Two qubits with Heisenberg exchange, and one mode with longitudinal coupling

With Pauli matrices X, Y, Z and an untruncated oscillator a, in units of a's quantum,
H = 0.25(Z₁ + Z₂) + X₁X₂ + Y₁Y₂ + Z₁Z₂ + a†a + 0.4(Z₁ − Z₂)(a + a†).
Bound the ground energy E from below, by sums of squares and by constraints on the ground state's moments.

Bounds are rounded outwards (lower ones down, upper ones up). Gaps and percentages come from the printed numbers, unless stated otherwise.

H is real and commutes with Z₁Z₂ and the relabelling (2 → 1, 1 → 2, a → −a). A Ritz state with up to 8 quanta gives E ≤ −3.14379773, which is S ≈ 0.144 below the uncoupled level at −3.000. Dropping the square A†A with A = 0.4(Z₁ − Z₂) + a leaves −0.32 + 0.25(Z₁ + Z₂) + X₁X₂ + Y₁Y₂ + 1.32Z₁Z₂, so E ≥ −3.6400, a gap of 3.4 S.

Any other squares A†A may be dropped too, if what remains acts on the qubits alone. Letting A combine a, a† and qubit operators of the same symmetry gives −3.1526, closing 98% of that gap. Further terms in A, the best pair first, with the runners-up in brackets:
X₁X₂a and X₁X₂a†: −3.14465, 99.8% closed (in their place, the pair with Y₁Y₂a would reach about −3.14465 and that with Z₁Z₂a −3.15255).

Pruned and rounded, such a certificate is H = R + Σ Qᵢⱼvᵢ†vⱼ, with Q positive semidefinite and given by its lower triangle:
v = (Z₁ − Z₂, i(X₁Y₂ − Y₁X₂), a, a†),
Q = [0.278; −0.25, 0.232; 0.245, −0.153, 0.885; 0.155, −0.153, 0, 0.115].
Expanding reproduces H's terms with oscillators, here up to adjoints and relabelling:
Z₁a: 0.245 + 0.155 = 0.4
a†a: 0.885 + 0.115 = 1
iX₁Y₂a: 0.153 − 0.153 = 0
What remains is R = −1.135 + 0.25(Z₁ + Z₂) + 2.02Z₁Z₂, whose lowest eigenvalue gives E ≥ −3.155. This short version closes 98% of the first gap.

Allowing every A that is linear in the oscillator is the same as minimizing ⟨H⟩ over moments of degree 2 with all ⟨A†A⟩ ≥ 0, and gives −3.14465. An eigenstate also has ⟨[H, O]⟩ = 0, which that optimum violates. For example, with shares from unrounded bounds:
[H, Z₁a] = −0.4 + 0.4Z₁Z₂ − Z₁a + 2i(X₁Y₂a − Y₁X₂a) has the mean 0.0064. Imposed alone, it closes 1.3% of what is left.
[H, iX₁Y₂a] = −0.4(X₁X₂ + Y₁Y₂) + 2(Z₁a − Z₂a) + 0.5(X₁X₂a − Y₁Y₂a) − iX₁Y₂a − 0.8(X₁X₂a² + X₁X₂a†a + Y₁Y₂a² + Y₁Y₂a†a) has the mean 0.0064. Imposed alone, it closes under 1% of what is left.
A ground state has ⟨O†[H, O]⟩ ≥ 0 as well, since O cannot lower its energy. One case limits the fourth moment:
O = a²: ⟨0.8(Z₁a†²a − Z₂a†²a) + 2a†²a²⟩ ≤ 0.

In the table O runs over the products whose commutator fits the degree, and ⟨Oᵢ†[H, Oⱼ]⟩ is a positive matrix.
constraints | moments | lower bound | gap/S | time
degree 2: squares | 17 | −3.14465 | 0.0059 | 20 ms
and [H, O] | 17 | −3.14413 | 0.0023 | 20 ms
and O†[H, O] | 17 | −3.14413 | 0.0023 | 30 ms
degree 4: squares alone | 38 | −3.14465 | 0.0059 | 40 ms
and O†[H, O] for O = a² | 38 | −3.1438040 | 4.4e-5 | 30 ms
and [H, O] | 38 | −3.1438010 | 2.3e-5 | 30 ms
and O†[H, O] | 38 | −3.14379781* | 5.6e-7 | 70 ms
*Proved, but the solver was too inaccurate to tell whether these constraints give more.
Squares of degree 4 alone gain nothing, as their quartic terms cannot cancel. The solver's residuals are bounded with the ground state's ‖aᵏψ‖ ≤ 0.8ᵏ, which follows from taking those powers for O. Maximizing ⟨H⟩ under the last row's constraints gives E ≤ −3.1437976 with no trial state.

With ⟨H⟩ held below the Ritz bound, the sixth row encloses these moments of the equal mixture of ground states:
moment | first row's optimum (uncertified) | proved
⟨Z₁⟩ | within 1e-4 of 0 | [−0.0001, 0.0001]
⟨X₁X₂⟩ | −0.936 | [−0.9372, −0.9370]
⟨Y₁Y₂⟩ | −0.936 | [−0.9372, −0.9370]
⟨Z₁Z₂⟩ | −1.000 | [−1.0000, −0.9999]
⟨Z₁a⟩ | −0.207 | [−0.2036, −0.2035]
⟨a²⟩ | 0.166 | [0.1628, 0.1629]
⟨a†a⟩ | 0.059 | [0.0561, 0.0562]